Weighted clusters for the spin-1/2 XXZ model on the line graph of the kagome lattice, J = (−1, −1, −1), Δ = −2

Spins 1/2 sit on the infinite line graph of the kagome lattice (a site on each of its bonds, with two sites joined if those bonds meet). Its 2D cell has six sites (A1 to A6), and A2(0,1) is A2 shifted by (0,1) cells. Each cell's 18 bonds form three symmetry classes:
class 1, J₁ = −1: A1–A3, A1–A5, A2–A4, A2–A6, A3–A5, A4–A6 (making triangles)
class 2, J₂ = −1: A1–A2, A1–A2(0,1), A3–A4, A3–A4(1,0), A5–A6(1,0), A5–A6(0,1) (making chains)
class 3, J₃ = −1: A1–A4, A1–A6(0,1), A2–A3, A2–A5(0,−1), A3–A6(1,0), A4–A5(−1,0) (making hexagons)
H = Σ J (SˣᵢSˣⱼ + SʸᵢSʸⱼ + Δ SᶻᵢSᶻⱼ) counts each bond once, with Δ = −2 and ħ = 1. Bound the ground-state energy per site, e.

Bounds are rounded outwards (lower ones down, upper ones up). Unless stated otherwise, gaps and percentages come from the printed numbers.

Let t₁, t₂, t₃ be the means of ⟨SˣSˣ + SʸSʸ⟩ over each class and z₁, z₂, z₃ those of ⟨SᶻSᶻ⟩ over each class. Then e = −t₁ − t₂ − t₃ + 2z₁ + 2z₂ + 2z₃. One bond splits by its total Sᶻ, with levels −1, 0, 0.5. Term by term, e ≥ −3 × 1 = −3.0000.

Any state bounds e from above. These repeat a unit along the given cell vectors, perhaps with commuting or disjoint gates on top, so that interval arithmetic can evaluate them on the infinite lattice.
optimized unit | repeated by | e ≤
six unentangled spins | (1,0) (0,1) | −0.75 + 10⁻⁶
six spins with 18 commuting gates exp(−iθSᶻSᶻ), one a bond, in local axes | (1,0) (0,1) | −1.0027
one 12-site cluster | (1,0) (1,−2) | −0.9411
one 12-site cluster joined by three 4-site gates | (1,0) (1,−2) | −1.0164

For Anderson's cluster bound, spread one cell's total couplings, −6 for t₁, −6 for t₂, −6 for t₃, 12 for z₁, 12 for z₂ and 12 for z₃, over the matching terms in a cluster, to make an operator W. Averaged over its symmetry copies, ⟨W⟩ = 6e in the ground state, so e ≥ λ/6 for its lowest eigenvalue λ. The weights can be tuned, and other terms added with weights that cancel over equivalent places, since neither changes that average. These are six of 50 clusters tried with tuned weights, each the best trade-off of bound and simplicity in its size range, except V, picked as a weaker contrast:
I, A1 with two of its six neighbours and two further sites: A1, A3, A5, A4(1,0), A6(1,0)
II, A1 with its six neighbours: A1, A3, A5, A4, A6(0,1), A2, A2(0,1)
III, a class-1 triangle with its six neighbours: A1, A3, A5, A2, A4, A2(0,1), A4(1,0), A6(1,0), A6(0,1)
IV, a class-1 triangle with its six neighbours and three further sites: A1, A3, A5, A2, A4, A2(0,1), A4(1,0), A6(1,0), A6(0,1), A6, A2(1,0), A4(0,1)
V, a tetrahedron with eight of its ten neighbours: A1, A2, A3, A4, A5(−1,0), A5(0,−1), A6(1,0), A6(0,1), A1(0,−1), A2(0,1), A3(−1,0), A4(1,0)
VI, a tetrahedron with its ten neighbours: A1, A2, A3, A4, A5, A6, A5(−1,0), A5(0,−1), A6(1,0), A6(0,1), A1(0,−1), A2(0,1), A3(−1,0), A4(1,0)

The table has certified lower bounds on e, with the number of free weights in brackets. The gap is from a row's best bound to the best trial state's energy, relative to that energy's magnitude, 1.0164.
cluster | sites | bonds by class | equal weights | tuned weights | added pair terms | added four-site terms | gap | seconds
I | 5 | 4+2+2 | −1.4412 | −1.2743 (4) | none free | −1.2743 (5) | 25% | <0.1
II | 7 | 5+4+4 | −1.2419 | −1.1196 (8) | −1.1196 (10) | −1.1194 (33) | 10% | 0.3
III | 9 | 6+6+6 | −1.1767 | −1.1023 (2) | none free | −1.1022 (3) | 8.4% | 0.3
IV | 12 | 12+6+6 | −1.2580 | −1.0925 (4) | −1.0923 (6) | not run | 7.5% | 1
V | 12 | 6+6+6 | −1.3122 | −1.1963 (6) | −1.1789 (16) | not run | 16% | 3
VI | 14 | 10+10+10 | −1.1594 | −1.0768 (12) | −1.0733 (24) | not run | 5.6% | 13
On VI, tuned weights close 58% of the gap from −1.1594 and added pair terms 2.4%. The 9 sites of III beat the 12 of V by 0.0767.

Number the sites of VI from 1 to 14. Each row's terms share its weight evenly.
for | terms | equal weight | mean in a ground state of that W | tuned weight
t₁ | 1–3, 2–4 | −1.2 | 0.230 | −2.308
t₁ | 1–5, 2–6, 3–5, 4–6 | −2.4 | 0.254 | −4.906
t₁ | 7–13, 8–11, 9–14, 10–12 | −2.4 | 0.367 | 1.214
t₂ | 1–2, 3–4 | −1.2 | 0.230 | −2.987
t₂ | 1–12, 2–11, 3–14, 4–13 | −2.4 | 0.277 | −3.471
t₂ | 5–9, 5–10, 6–7, 6–8 | −2.4 | 0.263 | 0.458
t₃ | 1–4, 2–3 | −1.2 | 0.230 | −2.99
t₃ | 1–10, 2–8, 3–9, 4–7 | −2.4 | 0.277 | −3.467
t₃ | 5–12, 5–14, 6–11, 6–13 | −2.4 | 0.263 | 0.457
z₁ | 1–3, 2–4 | 2.4 | −0.027 | 5.438
z₁ | 1–5, 2–6, 3–5, 4–6 | 4.8 | −0.046 | 3.992
z₁ | 7–13, 8–11, 9–14, 10–12 | 4.8 | −0.117 | 2.57
z₂ | 1–2, 3–4 | 2.4 | −0.052 | 4.957
z₂ | 1–12, 2–11, 3–14, 4–13 | 4.8 | −0.051 | 3.817
z₂ | 5–9, 5–10, 6–7, 6–8 | 4.8 | −0.047 | 3.226
z₃ | 1–4, 2–3 | 2.4 | −0.052 | 4.964
z₃ | 1–10, 2–8, 3–9, 4–7 | 4.8 | −0.051 | 3.803
z₃ | 5–12, 5–14, 6–11, 6–13 | 4.8 | −0.047 | 3.233
Equal weights let z₁ be −0.117 on 7–13 but −0.027 on the equivalent 1–3. Tuning gives these two terms the weights 0.64 and 2.7, and both means become −0.043 in a mixture of the tuned W's lowest states. For total Sᶻ = 0, 1, 2, 3, 4, W's lowest levels are −6.4606, −6.4136, −6.2503, −5.8967, −4.8400, and no other sector goes below the least of them. With these rounded weights, interval Cholesky factorization proves W ≥ −6.4606, so e ≥ −1.0768.

That optimum still tells apart operators that the lattice makes equivalent. Added terms equalize the sets (a), (b) and (c) in turn, each the best of up to four tried, using four of the twelve further free weights.
set | added terms | mean just before its turn | weight
(a) | SˣSˣ + SʸSʸ on 1–8, 2–10, 3–7, 4–9 | 0.196 | −0.36
(a) | SˣSˣ + SʸSʸ on 1–13, 2–14, 3–11, 4–12 | 0.196 | −0.35
(a) | SˣSˣ + SʸSʸ on 7–11, 8–13, 9–12, 10–14 | 0.219 | 0.71
(b) | SˣSˣ + SʸSʸ on 1–7, 2–9, 3–8, 4–10 | 0.196 | −0.36
(b) | SˣSˣ + SʸSʸ on 11–13, 12–14 | 0.239 | 0.36
(c) | SˣSˣ + SʸSʸ on 1–11, 2–12, 3–13, 4–14 | 0.196 | −0.36
(c) | SˣSˣ + SʸSʸ on 7–8, 9–10 | 0.218 | 0.36
The 18 earlier weights are now −2.44, −4.74, 1.18, −2.69, −2.22, −1.09, −2.7, −2.21, −1.09, 4.29, 5.31, 2.4, 4.12, 4.86, 3.02, 4.12, 4.87, 3.01. With this rounding, W ≥ −6.4497, so e ≥ −1.0750, a gain of 0.0018. With unrounded weights, the three steps bring 13%, 60% and 27% of the gain. The table's −1.0733 comes from a separate certificate, with all 24 free weights tuned to seven decimals.

The best lower bound is the table's entry for VI with added pair terms, whose certificate isn't printed. So −1.0733 ≤ e ≤ −1.0164, which is 0.2664 to 0.3233 below the unentangled state's −0.75.
uncertified mean | optimum of cluster VI | best trial state | difference × coefficient in e
t₁ | 0.2622 | 0.2566 | 0.0056
t₂ | 0.2619 | 0.2493 | 0.0126
t₃ | 0.2619 | 0.2514 | 0.0105
z₁ | −0.0415 | −0.0381 | 0.0068
z₂ | −0.0511 | −0.0445 | 0.0132
z₃ | −0.0510 | −0.0470 | 0.0080
The last column adds up to 0.0567, which differs from cluster VI's gap of 0.0569 owing to rounding.

Retuning cluster IV, without added terms, at other values of Δ gives these bounds, beside some of its uncertified means:
Δ | e ≥ | z₁ | z₂ | z₃
−3.5 | −1.3313 | −0.05 | −0.06 | −0.06
−3 | −1.2479 | −0.05 | −0.06 | −0.06
−2.5 | −1.1683 | −0.05 | −0.06 | −0.06
−1.5 | −1.0211 | −0.04 | −0.05 | −0.05
−1 | −0.9543 | −0.04 | −0.04 | −0.04
0 | −0.8374 | −0.03 | −0.03 | −0.03
Used as a trial state at another Δ, the original ground state has energy e + (−z₁ − z₂ − z₃)(Δ + 2), which can't be below that row's bound. Since e ≤ −1.0164, Δ = 0 gives z₁ + z₂ + z₃ ≤ (−0.8374 + 1.0164)/(−2) ≤ −0.089 and Δ = −3.5 gives z₁ + z₂ + z₃ ≥ (−1.3313 + 1.0164)/1.5 ≥ −0.210.